One proton and two neutrons in the 0h11/2 shell with pairing and a quadrupole force: bounds on the lowest I = 25/2, T = 1/2 level

One proton and two neutrons occupy one j = 11/2 orbit, a finite basis of 24 states. In MeV,
H = −5 n₀ − 0.92 n₁ − 0.76 n₂ − 0.53 n₃ − 0.27 n₄ + 0.01 n₅ + 0.26 n₆ + 0.44 n₇ + 0.51 n₈ + 0.4 n₉ + 0.05 n₁₀ − 0.6 n₁₁,
where n_J counts the pairs of angular momentum J = 0, …, 11 (isospin 1 for even J, 0 for odd). The pair energies are those of a quadrupole–quadrupole attraction, rounded, with a further 4 MeV of attraction for J = 0. Bound E, the lowest of the two levels with total spin I = 25/2 and isospin T = 1/2.

Bounds are rounded outwards (lower ones down, upper ones up), and the certificate's collected terms down. Gaps and percentages come from the printed numbers.

⟨H⟩ depends only on the mean n_J ≥ 0, so minimizing it under any conditions that every state obeys bounds E from below. There are 3·2/2 = 3 pairs, so E ≥ 3·(−5) = −15. Written as a sum over pairs, T² fixes Y = n₀ + n₂ + n₄ + n₆ + n₈ + n₁₀ at T(T + 1)/2 + 3·3·1/8 = 3/2. Likewise I² fixes X = 2 n₁ + 6 n₂ + 12 n₃ + 20 n₄ + 30 n₅ + 42 n₆ + 56 n₇ + 72 n₈ + 90 n₉ + 110 n₁₀ + 132 n₁₁ at I(I + 1) + 3·1·j(j + 1) = 675/4 + 429/4 = 276. These sum rules give −4.82, at n₀ ≈ 0.791, n₁₀ = 39/55 and n₁₁ = 3/2.

The square of the rank-k multipole operator (k = 2, …, 11) can't be negative. Recoupled into pairs, it is G_k = 3 + 2 Σ R_k(J) n_J ≥ 0, with R_k(J) = −12(−1)^J{11/2 11/2 J; 11/2 11/2 k} (a 6j symbol). The isovector one (k ≥ 1) is G′_k = 9 + 2 (Σ_(J even) − 3 Σ_(J odd)) R_k(J) n_J ≥ 0. The SO(5) quasi-spin Casimir gives n₀ = [(3 − v)(27 − v)/4 + t(t + 1) − 3/4]/12 at seniority v and reduced isospin t. State counting allows (v, t) = (3, 1/2), so n₀ = 0.

Of these 22 inequalities the minimum violates one. Each step imposes the violated one that raises the bound most. Bounds come from the unrounded minima.
1. Imposing n₀ ≤ 0 gives E ≥ −1.51, at n₂ ≈ 0.837, n₁₀ ≈ 0.663 and n₁₁ = 3/2.
Now all 22 hold. For a certificate, subtract the conditions with rounded multipliers, collect terms, and give all 3 pairs the lowest coefficient:
H ≥ H − 4.2 (−n₀) − 0.82 (Y − 3/2) − 0.0078 (X − 276)
≥ 3.382 − 1.620 n₀ − 0.936 n₁ − 1.627 n₂ − 0.624 n₃ − 1.246 n₄ − 0.224 n₅ − 0.888 n₆ + 0.003 n₇ − 0.872 n₈ − 0.302 n₉ − 1.628 n₁₀ − 1.630 n₁₁
≥ 3.382 − 3·1.630 ≥ −1.51.
Leaving out one group at a time, the linear program falls to −4.82 without seniority, and can spare the G′_k, the even-rank G_k or the odd-rank G_k.

Trial states in this sector bound E from above. The best I = 25/2, T = 1/2 vector in 6 determinants (8 ms), with n_J ≈ 0, 0, 0, 0, 0, 0, 0, 0.65, 0.97, 0.01, 0.53, 0.84, gives E ≤ 0.32. (A state of greatest G₂ does as well, to two decimals.) The best vector's excess of 1.83 MeV over −1.51 comes from the certificate's terms (multiplier times value in the unrounded state), led by 1.633·0.653 for n₇ (58%) and 0.758·0.974 for n₈ (40%). The other 2% is rounding and smaller terms.

For O of the form a†a†a† (T1) or a†a†a (T2), the three-body terms of O†O + OO† ≥ 0 cancel, which leaves 61 matrix conditions on the n_J, of size ≤ 12. Step 1 violates two, above all T2 at rank 9/2 and isospin 3/2. That one implies 18 n₀ + 116 n₁ + 21 n₂ + 103 n₃ + 27 n₄ + 78 n₅ + 34 n₆ + 53 n₇ + 43 n₈ + 25 n₉ + 59 n₁₀ − 40 n₁₁ ≥ 0, where step 1 has −3.3, and this cut alone gives −1.50. With all 61, a minimum (uncertified) has n_J ≈ 0, 0.02, 0.81, 0.00, 0.00, 0.00, 0.00, 0.00, 0.00, 0.00, 0.69, 1.48.
conditions | E ≥ | gap | time
sum rules | −4.82 | 93% | <1 ms
linear program | −1.51 | 33% | 2 ms
+ T1 | −1.51 | 33% | 30 ms
+ T2 | −1.49 | 33% | 0.1 s
Gaps to the upper bound are shares of the 5.51 MeV spread of the pair energies. So −1.49 ≤ E ≤ 0.32 MeV, with the lower bound from the T2 row, whose own certificate isn't printed.

Adding ⟨H⟩ ≤ 0.32 and extremizing each n_J encloses its mean in the true lowest state.
J | linear program | + T1, T2
0 | 0.00 to 0.00 | 0.00 to 0.00
1 | 0.00 to 0.67 | 0.00 to 0.67
2 | 0.00 to 0.84 | 0.00 to 0.82
3 | 0.00 to 0.73 | 0.00 to 0.73
4 | 0.00 to 0.97 | 0.00 to 0.94
5 | 0.00 to 0.86 | 0.00 to 0.86
6 | 0.00 to 1.28 | 0.00 to 1.23
7 | 0.00 to 1.12 | 0.00 to 1.12
8 | 0.00 to 1.50 | 0.00 to 1.50
9 | 0.00 to 1.38 | 0.00 to 1.36
10 | 0.00 to 1.50 | 0.00 to 1.50
11 | 0.00 to 1.50 | 0.04 to 1.48